A one-dimensional mixture of two Bose gases and one Fermi gas with contact repulsion

Spinless particles fill an infinite line, with ħ = 1, total density 1 and pair potentials λc δ(x − x′). We bound the ground-state energy per particle, E, at λ = 0.05, 0.1, 0.5 and 2.

Species | Density | Mass | c with A | c with B | c with C
A (boson) | 0.1 | 1 | 2 | 2 | 2
B (boson) | 0.5 | 1 | 2 | 8 | 1
C (fermion) | 0.4 | 2 | 2 | 1 | –

Bounds on E and e(γ) are rounded outwards (lower ones down, upper ones up). Gaps come from the printed numbers.

A Lieb–Liniger gas of density n, inverse mass μ and coupling g has the energy density μn³e(γ)/2, with γ = g/(μn). Here e rises from γ at weak coupling to π²/3, and is enclosed from its integral equation, at the unrounded γ. The lowest state of any symmetry is bosonic, so this is a lower bound for any set of species that share μ and g. Split H into such pieces, where the μ's of those that hold a species add to at most its 1/mass, and the g's of those that hold a pair to at most its λc. The pieces' energies add to a lower bound. Like fermions never meet, so their coupling counts as ∞.

λ | Piece | n | μ | g | γ | e(γ) ≥ | Energy
0.05 | ABC | 1 | 0.037 | 0.05 | 1.35 | 0.8000 | 0.01480
0.05 | AB | 0.6 | 0.16 | 0.05 | 0.521 | 0.3786 | 0.00654
0.05 | B | 0.5 | 0.803 | 0.3 | 0.747 | 0.5087 | 0.02553
0.05 | C | 0.4 | 0.463 | ∞ | ∞ | 3.289 | 0.04873
So E ≥ 0.0956. Unused coupling: AC 0.05.
0.1 | ABC | 1 | 0.07 | 0.1 | 1.43 | 0.8327 | 0.02914
0.1 | AB | 0.6 | 0.16 | 0.1 | 1.04 | 0.6593 | 0.01139
0.1 | B | 0.5 | 0.77 | 0.6 | 1.56 | 0.8858 | 0.04263
0.1 | C | 0.4 | 0.43 | ∞ | ∞ | 3.289 | 0.04526
So E ≥ 0.1284. Unused coupling: AC 0.1.
0.5 | ABC | 1 | 0.22 | 0.5 | 2.27 | 1.141 | 0.1255
0.5 | AB | 0.6 | 0.17 | 0.5 | 4.90 | 1.752 | 0.0322
0.5 | B | 0.5 | 0.61 | 3 | 9.84 | 2.299 | 0.0876
0.5 | C | 0.4 | 0.28 | ∞ | ∞ | 3.289 | 0.0295
So E ≥ 0.274. Unused coupling: AC 0.5.
2 | ABC | 1 | 0.5 | 2 | 4.00 | 1.584 | 0.3960
2 | AB | 0.6 | 0.28 | 2 | 11.9 | 2.429 | 0.0735
2 | B | 0.5 | 0.22 | 12 | 109 | 3.172 | 0.0436
So E ≥ 0.513. Unused coupling: AC 2.

From above, a group of species shares one Lieb–Liniger wavefunction, with μ averaged over its particles and g over its pairs. Groups that overlap are independent, and add the mean field λc n n′ for each two of their species. Separate domains divide the line; n is then the density inside one, and its energy is weighted by its share.

λ | Group | Domain (share) | n | μ | g | γ | e(γ) ≤ | Energy
0.05 | A | 1 (1) | 0.1 | 1 | 0.1 | 1.00 | 0.6393 | 0.00032
0.05 | B | 1 (1) | 0.5 | 1 | 0.4 | 0.800 | 0.5372 | 0.03358
0.05 | C | 1 (1) | 0.4 | 0.5 | ∞ | ∞ | 3.290 | 0.05264
Mean field adds 0.01900, so E ≤ 0.1056.
0.1 | A | 1 (1) | 0.1 | 1 | 0.2 | 2.00 | 1.051 | 0.00053
0.1 | B | 1 (1) | 0.5 | 1 | 0.8 | 1.60 | 0.9024 | 0.05640
0.1 | C | 1 (1) | 0.4 | 0.5 | ∞ | ∞ | 3.290 | 0.05264
Mean field adds 0.03800, so E ≤ 0.1476.
0.5 | A | 1 (0.09) | 10/9 | 1 | 1 | 0.900 | 0.5893 | 0.0364
0.5 | B | 2 (0.91) | 50/91 | 1 | 4 | 7.28 | 2.074 | 0.1565
0.5 | C | 2 (0.91) | 40/91 | 0.5 | ∞ | ∞ | 3.290 | 0.0636
Mean field adds 0.1099, so E ≤ 0.367.
2 | A | 1 (0.1) | 1 | 1 | 4 | 4.00 | 1.585 | 0.0793
2 | B | 2 (0.9) | 5/9 | 1 | 16 | 28.8 | 2.879 | 0.2221
2 | C | 2 (0.9) | 4/9 | 0.5 | ∞ | ∞ | 3.290 | 0.0650
Mean field adds 0.4444, so E ≤ 0.811.

Method | λ = 0.05 | λ = 0.1 | λ = 0.5 | λ = 2
E ≥, pieces of one species (0.02 s per λ) | 0.0865 | 0.1095 | 0.187 | 0.236
E ≥, pieces of up to two species (0.05 s) | 0.0946 | 0.1260 | 0.258 | 0.439
E ≥, pieces of up to three species (0.06 s) | 0.0956 | 0.1284 | 0.274 | 0.513
E ≤, all independent | 0.1056 | 0.1476 | 0.378 | 0.997
E ≤, one group | 1.3160 | 1.3160 | 1.316 | 1.316
E ≤, all apart | 0.2651 | 0.3649 | 0.728 | 1.043
E ≤, best grouping | 0.1056 | 0.1476 | 0.367 | 0.811
best gap/upper bound | 9.5% | 13% | 25% | 37%